A stack of four layers of electrons and holes

Fermions with the Coulomb interaction fill parallel planes, each with density 1/(πr_s²) and a neutralizing background in that plane, with no tunnelling. In Hartree units, we bound the ground-state energy per particle, ε, for d = 0.6, 2 and 4.

Layer | Height z | Charge | r_s | Flavours | Principal masses
1 | 0 | −1 | 3 | 4 | 2, 10
2 | d | 1 | 2 | 4 | 1, 4
3 | 2d | 1 | 1.5 | 2 | 1, 9
4 | 3d | −1 | 1.5 | 4 | 1, 5

Bounds on ε are rounded outwards (lower ones down, upper ones up). Gaps and the trial's gain come from the printed numbers.

A layer with ν flavours has kinetic energy at least t = 1/(ν m r_s²), and its Fermi sea has the exchange energy −8/(3π√ν r_s), with m the masses' geometric mean and exchange reduced by the ellipse. From above, each layer is independently a sea, a polarized sea or a crystal (a polarized determinant of Gaussians on a triangular lattice). Let x be its share of the particles.

Layer | Share x | t | Exchange | Best state | Kinetic | Potential
1 | 4/45 | 0.00621 | −0.136 | crystal | 0.0577 | −0.3247
2 | 9/45 | 0.0312 | −0.206 | polarized | 0.1250 | −0.4120
3 | 16/45 | 0.0741 | −0.372 | polarized | 0.1481 | −0.5259
4 | 16/45 | 0.0497 | −0.272 | polarized | 0.1988 | −0.5438
So Σxt = 0.0508 and ε ≤ −0.338.

From below (Onsager, Lieb–Narnhofer), smear each charge of layer i, and its background, over a ball of radius Rᵢ, and let zᵢⱼ be the layers' distances. By Newton's theorem that can only lower repulsion, and leaves attraction alone if Rᵢ + Rⱼ ≤ zᵢⱼ. The smeared energy is positive, once the self-energies 3x/(5R) are added. A sheet's potential is −2πn|z|, so unsmearing the backgrounds costs xᵢ⟨|zᵢⱼ + h − h′| − zᵢⱼ⟩/r_s,j² for each ordered pair of layers, h and h′ being heights in their balls. Within a layer that's 18xR/(35r_s²). For hollow shells 3/5 and 18/35 become 1/2 and 2/3.

d = 0.6 | 1 | 2 | 3 | 4
R | 0.24 | 0.36 | 0.3 | 0.3
R/r_s | 0.080 | 0.18 | 0.20 | 0.20
self-energy | 0.2222 | 0.3333 | 0.7111 | 0.7111
own background | 0.0012 | 0.0093 | 0.0244 | 0.0244
Opposite charges about touch for 1–2 (0.24 + 0.36 ≤ 0.6) and 3–4 (0.3 + 0.3 ≤ 0.6). The overlap 2–3 costs less than 0.0001. So ε ≥ 0.0508 − 1.9777 − 0.0593 − 0.0001, which certifies −1.987.

d = 2 | 1 | 2 | 3 | 4
R | 0.86 | 1.14 | 1 | 1
R/r_s | 0.29 | 0.57 | 0.67 | 0.67
self-energy | 0.0620 | 0.1053 | 0.2133 | 0.2133
own background | 0.0044 | 0.0293 | 0.0813 | 0.0813
Opposite charges about touch for 1–2 (0.86 + 1.14 ≤ 2) and 3–4 (1 + 1 ≤ 2). The overlap 2–3 costs less than 0.0001. So ε ≥ 0.0508 − 0.5939 − 0.1963 − 0.0001, which certifies −0.740.

d = 4 | 1 | 2 | 3 | 4
R | 2.09 | 1.91 | 1.62 | 1.62
R/r_s | 0.70 | 0.96 | 1.1 | 1.1
self-energy | 0.0255 | 0.0628 | 0.1317 | 0.1317
own background | 0.0106 | 0.0491 | 0.1317 | 0.1317
Opposite charges about touch for 1–2 (2.09 + 1.91 ≤ 4). No two layers' balls overlap. So ε ≥ 0.0508 − 0.3517 − 0.3231, which certifies −0.624.

ε ≥ | d = 0.6 | d = 2 | d = 4
equal shells | −1.692 (R = 0.3) | −0.700 (R = 1) | −0.658 (R = 1.41)
unequal shells | −1.675 | −0.699 | −0.647
unequal balls | −1.987 | −0.740 | −0.624
best gap/0.389, the trial's gain over Σxt | 344% | 93% | 74%